Slowest relaxation of a stirred mixture of 4 species

N particles react by
A + C ⇌ 2B, k = 6 forward, 9 back
A + D ⇌ B + C, k = 3 forward, 3 back
B + D ⇌ 2C, k = 3 forward, 2 back
at rates k·nn′/N, or k·n(n − 1)/N for like reactants. Bound the master equation's least nonzero decay rate Δ, over all compositions, as N → ∞.

All bounds are rounded outwards (lower ones down, upper ones up). The percentage width comes from the printed bounds.

Write dp/dt = −Hp/N. Detailed balance holds at A:B:C:D = 2:2:3:3, so H is similar to a sum of positive terms hᵢⱼ, one for each pair of particles. It conserves n(B) + 2n(C) + 3n(D). Two particles: H = [[6,−18], [−6,18]] on AC,BB; H = [[3,−3], [−3,3]] on AD,BC; H = [[3,−4], [−3,4]] on BD,CC; and H = 0 on any other pair. So a pair term has norm 24.

Upper bounds. The fractions obey a′ = −6ac − 3ad + 9b² + 3bc, b′ = 12ac + 3ad − 18b² − 3bc − 3bd + 2c², c′ = −6ac + 3ad + 9b² − 3bc + 6bd − 4c², d′ = −3ad + 3bc − 3bd + 2c². Near an equilibrium, linear observables are eigenfunctions up to an error of order 1/√N, so each nonzero eigenvalue x of the linearized dynamics is at least Δ. Among the species present, its matrix is minus the Jacobian. For absent species it is instead minus the rate matrix of one such particle in that background, which counts as lost when a reaction leaves two of them. A search for equilibria with low x gave these examples. By composition A:B:C:D,
1:0:0:0 has [[0,0,0,0], [0,0,0,0], [0,0,6,0], [0,0,0,3]], x²(x − 3)(x − 6) = 0, so Δ ≤ 3.
0:0:0:1 has [[3,0,0,0], [0,3,0,0], [0,0,0,0], [0,0,0,0]], x²(x − 3)² = 0, so Δ ≤ 3.
1:6:54:324 has [[1296,−270,−12,3], [−1620,1350,−210,15], [−648,−1890,456,−39], [972,810,−234,21]]/385, x²(29645x² − 240471x + 431010) = 0, so Δ ≤ 2.674.
2:2:3:3 has [[27,−45,6,6], [−45,90,−30,0], [9,−45,42,−18], [9,0,−18,12]]/10, x²(20x² − 342x + 1089) = 0, so Δ ≤ 4.232.
1:2:6:12 has [[24,−18,0,1], [−36,42,−10,1], [0,−30,20,−5], [12,6,−10,3]]/7, x²(49x² − 623x + 1570) = 0, so Δ ≤ (89 − √1641)/14 ≤ 3.464.

Lower bounds. H² sums products of pair terms that coincide (≥ 0), share one particle (T) or are disjoint (R ≥ 0). If T + tR ≥ κH for n particles and some fixed t, averaging over the n-subsets of N particles gives T + tR(n − 3)/(N − 3) ≥ κH(N − 2)/(n − 2). For large N the left side is at most H², so Δ ≥ κ/(n − 2). For n = 3, κ is the least generalized eigenvalue away from the zero mode. On the classes of connected states on which H acts:
AAC,ABB: H = [[12,−18], [−12,18]], T = [[72,−108], [−72,108]], κ = 6
AAD,ABC,BBB: H = [[6,−3,0], [−6,9,−54], [0,−6,54]], T = [[18,−27,162], [−54,261,−2106], [36,−234,1944]], κ² − 39κ + 90 = 0, κ = (39 − 3√129)/2
ABD,ACC,BBC: H = [[6,−4,−6], [−3,16,−18], [−3,−12,24]], T = [[27,12,−72], [9,168,−270], [−36,−180,342]], 7κ² − 126κ + 369 = 0, κ = (63 − 3√154)/7
ACD,BBD,BCC: H = [[9,−18,−6], [−6,24,−4], [−3,−6,10]], T = [[45,−126,−6], [−42,234,−72], [−3,−108,78]], 2κ² − 31κ + 97 = 0, κ = (31 − √185)/4
ADD,BCD,CCC: H = [[6,−3,0], [−6,6,−12], [0,−3,12]], T = [[18,−18,36], [−36,51,−132], [18,−33,96]], κ² − 11κ + 15 = 0, κ = (11 − √61)/2
BDD,CCD: H = [[6,−4], [−6,4]], T = [[18,−12], [−18,12]], κ = 3
So Δ ≥ 1.59.
For n = 4, t = 1, κ is the least generalized eigenvalue away from the zero mode. On the worst classes of connected states on which H acts:
AAAD,AABC,ABBB: H = [[9,−3,0], [−9,15,−54], [0,−12,54]], T + R = [[54,−54,162], [−162,594,−2430], [108,−540,2268]], κ² − 48κ + 216 = 0, κ = 24 − 6√10
AABD,AACC,ABBC,BBBB: H = [[9,−4,−6,0], [−3,28,−18,0], [−6,−24,30,−108], [0,0,−6,108]], T + R = [[72,24,−126,648], [18,624,−594,1944], [−126,−792,1404,−12312], [36,144,−684,9720]], 5κ³ − 612κ² + 14787κ − 77382 = 0, κ = 7.316
AACD,ABBD,ABCC,BBBC: H = [[18,−18,−6,0], [−12,27,−4,−9], [−6,−6,22,−54], [0,−3,−12,63]], T + R = [[252,−342,−132,486], [−228,504,12,−540], [−132,18,840,−3240], [108,−180,−720,3294]], 17κ³ − 1381κ² + 27910κ − 154788 = 0, κ = 9.453
AADD,ABCD,ACCC,BBBD,BBCC: H = [[12,−3,0,0,0], [−12,15,−12,−54,−12], [0,−3,30,0,−18], [0,−6,0,63,−4], [0,−3,−18,−9,34]], T + R = [[108,−63,36,162,36], [−252,456,−240,−2808,−84], [36,−60,744,324,−684], [72,−312,144,2970,−288], [36,−21,−684,−648,1020]], 22κ⁴ − 2205κ³ + 71439κ² − 853202κ + 3007512 = 0, κ = 6.058
ABDD,ACCD,BBCD,BCCC: H = [[12,−4,−6,0], [−6,19,−18,−9], [−6,−12,30,−12], [0,−3,−6,21]], T + R = [[126,−24,−144,108], [−36,294,−360,−90], [−144,−240,714,−420], [54,−30,−210,402]], 55κ³ − 2699κ² + 39939κ − 176706 = 0, κ = 8.254
ACDD,BBDD,BCCD,CCCC: H = [[12,−18,−6,0], [−6,30,−4,0], [−6,−12,13,−24], [0,0,−3,24]], T + R = [[108,−252,−42,144], [−84,540,−108,96], [−42,−324,240,−720], [18,36,−90,480]], 7κ³ − 326κ² + 4542κ − 17580 = 0, κ = 6.424
ADDD,BCDD,CCCD: H = [[9,−3,0], [−9,9,−12], [0,−6,12]], T + R = [[54,−36,36], [−108,120,−168], [54,−84,132]], κ² − 17κ + 48 = 0, κ = (17 − √97)/2
BDDD,CCDD: H = [[9,−4], [−9,4]], T + R = [[54,−24], [−54,24]], κ = 6
So Δ ≥ 1.78.

Lower bounds on Δ as n grows. Knabe's version uses only the n-particle gap ε and the pair term's norm, and the other columns are κ/(n − 2):
n | largest matrix | gap ε of H ≥ | Knabe (ε − 24)/(n − 2) | t = 0 | t = 1 | t = 100 | seconds
3 | 3 | 7.757 | none | 1.59 | 1.59 | 1.59 | 0.05
4 | 5 | 9.803 | none | 1.78 | 1.78 | 1.78 | 0.07
5 | 6 | 12 | none | 1.91 | 1.91 | 1.91 | 0.09
7 | 10 | 16.65 | none | 2.06 | 2.06 | 2.06 | 0.1
10 | 18 | 24 | none | 2.20 | 2.20 | 2.20 | 0.2
15 | 36 | 36.77 | 0.982 | 2.33 | 2.33 | 2.33 | 0.4
25 | 91 | 62.84 | 1.68 | 2.43 | 2.43 | 2.43 | 1

So 2.43 ≤ Δ ≤ 2.674, a width of 9.1% of the upper bound. A worst state (uncertified) at n = 25, t = 100 has mean composition 3:1:6:90%, against <1:2:14:84% for the best equilibrium above.